Stark shift of 2-chloropyridine at 1 kV/cm

Treat 2-chloropyridine (SMILES Clc1ccccn1) as a rigid rotor with principal axes a, b and c, ignoring nuclear spin. Its calculated dipole (B3LYP/def2-SVPD) is 2.93 D along the a axis and 1.79 D along the b axis. With no angular momentum about the field, a state is a function of the field's direction n = (x, y, z) in the frame (a, b, c). In GHz, with its rounded rotational constants, a coupling of 0.5034 per D·kV/cm and L = −i n×∇ on the unit sphere,

H = 5.87 L_x² + 1.62 L_y² + 1.27 L_z² − 1.47x − 0.9y.

Bound its lowest eigenvalue E, and how well 1 kV/cm orients the dipole. All claims are about this model, not about experiment.

Bounds, including derived ones and any figure marked "at least", are rounded outwards (lower ones down, upper ones up), and the field term's minimum is rounded down. Gaps and percentages come from the printed bounds.

The field term alone gives E ≥ −1.72363. To use the kinetic energy, take Barta's bound E ≥ min Hψ/ψ with ψ = exp(k·n). The linear part of this local energy is (2.89k_x − 1.47)x + (7.14k_y − 0.9)y, when k_z = 0, and the rest is −5.87(n×k)_x² − 1.62(n×k)_y² − 1.27(n×k)_z². Cancelling the linear part, with k ≈ (0.509, 0.126, 0), proves E ≥ −0.513. The better choice k = (0.41, 0.11, 0) has

Hψ/ψ ≈ −0.2851x − 0.1146y − 0.0154x² + 0.1146xy − 0.2135y² − 0.3433z².

Add 0.344(x² + y² + z² − 1), which is zero, and complete the squares:

0.3286(x + 0.1743y − 0.4338)² + 0.1205(y − 0.2693)² + 0.000651z² − 0.4146.

Done in exact fractions, this gives E ≥ −0.415.

From above, k = (0.48, 0.12, 0) has |⟨n⟩| = coth 2|k| − 1/(2|k|) = 0.310145, with |k| = 0.494773, and energy (0.310145/0.494773)(1.445·0.48² + 3.57·0.12² − 1.47·0.48 − 0.9·0.12). Hence E ≤ −0.2690.

For a convergent ladder, keep the spherical harmonics up to J, and within the rest replace the field term by its minimum, about −1.72363. That lowers H and leaves only shell J + 1 coupled; higher shells lie above 1.27(J + 2)(J + 3) − 1.72363. At J = 0 the coupled levels solve E = −1.47²/[3(1.166 − E)] − 0.9²/[3(5.416 − E)], the rest of shell 1 lies at 5.766, and the bound is the least of all these.

J | lower | Ritz (upper) | gap/|E| | time
0 | −0.49 | 0 | 181% | 5 ms
1 | −0.2715 | −0.2647 | 2.5% | 6 ms
2 | −0.270318 | −0.270294 | 0.0089% | 5 ms
3 | −0.27031517 | −0.27031513 | 1.5×10⁻⁵% | 6 ms

So the exponentials miss E by 54% from below and 0.49% from above, and the ladder passes them at J = 1 and J = 2. Second-order perturbation theory, −(1.47²/2.89 + 0.9²/7.14)/3 = −0.2871, is too low by at least 0.016. Harmonic libration about the field, with quanta 2.092 and 3.095, gives half their sum less 1.72363, or 0.8699, too high by at least 1.1. Taken alone, the dipole along a gives [−0.23537, −0.23536] and the dipole along b gives [−0.037685, −0.037684]; their sum is too low by at least 0.0027.

E is concave in the field, and its slope against the relative field is −√(1.47² + 0.9²)⟨cos⟩, for the angle between dipole and field. At 0.99 and 1.01 kV/cm it is at least −0.265223 and −0.275449, against at most −0.270315 midway. So (−0.265223 + 0.270315)/0.01 ≤ √(1.47² + 0.9²)⟨cos⟩ ≤ (−0.270315 + 0.275449)/0.01, and for 2-chloropyridine ⟨cos⟩ lies in [0.2954, 0.2979]. The last Ritz state has ⟨n⟩ = (0.3, 0.077, 0), uncertified, for a dipole along (0.853, 0.522, 0). The next eigenvalue of this H, 2.89 above E without a field, lies in [3.004356, 3.004358] by the last row's matrices, which is 3.27467 to 3.27468 above it.

Gaps and ratios use the printed bounds unless stated. Intermediate decimals and uncertified values are each rounded from full precision, but the libration estimate uses the printed ones. The comparisons with E use the table's best bounds, which are tighter than the worked exponentials'.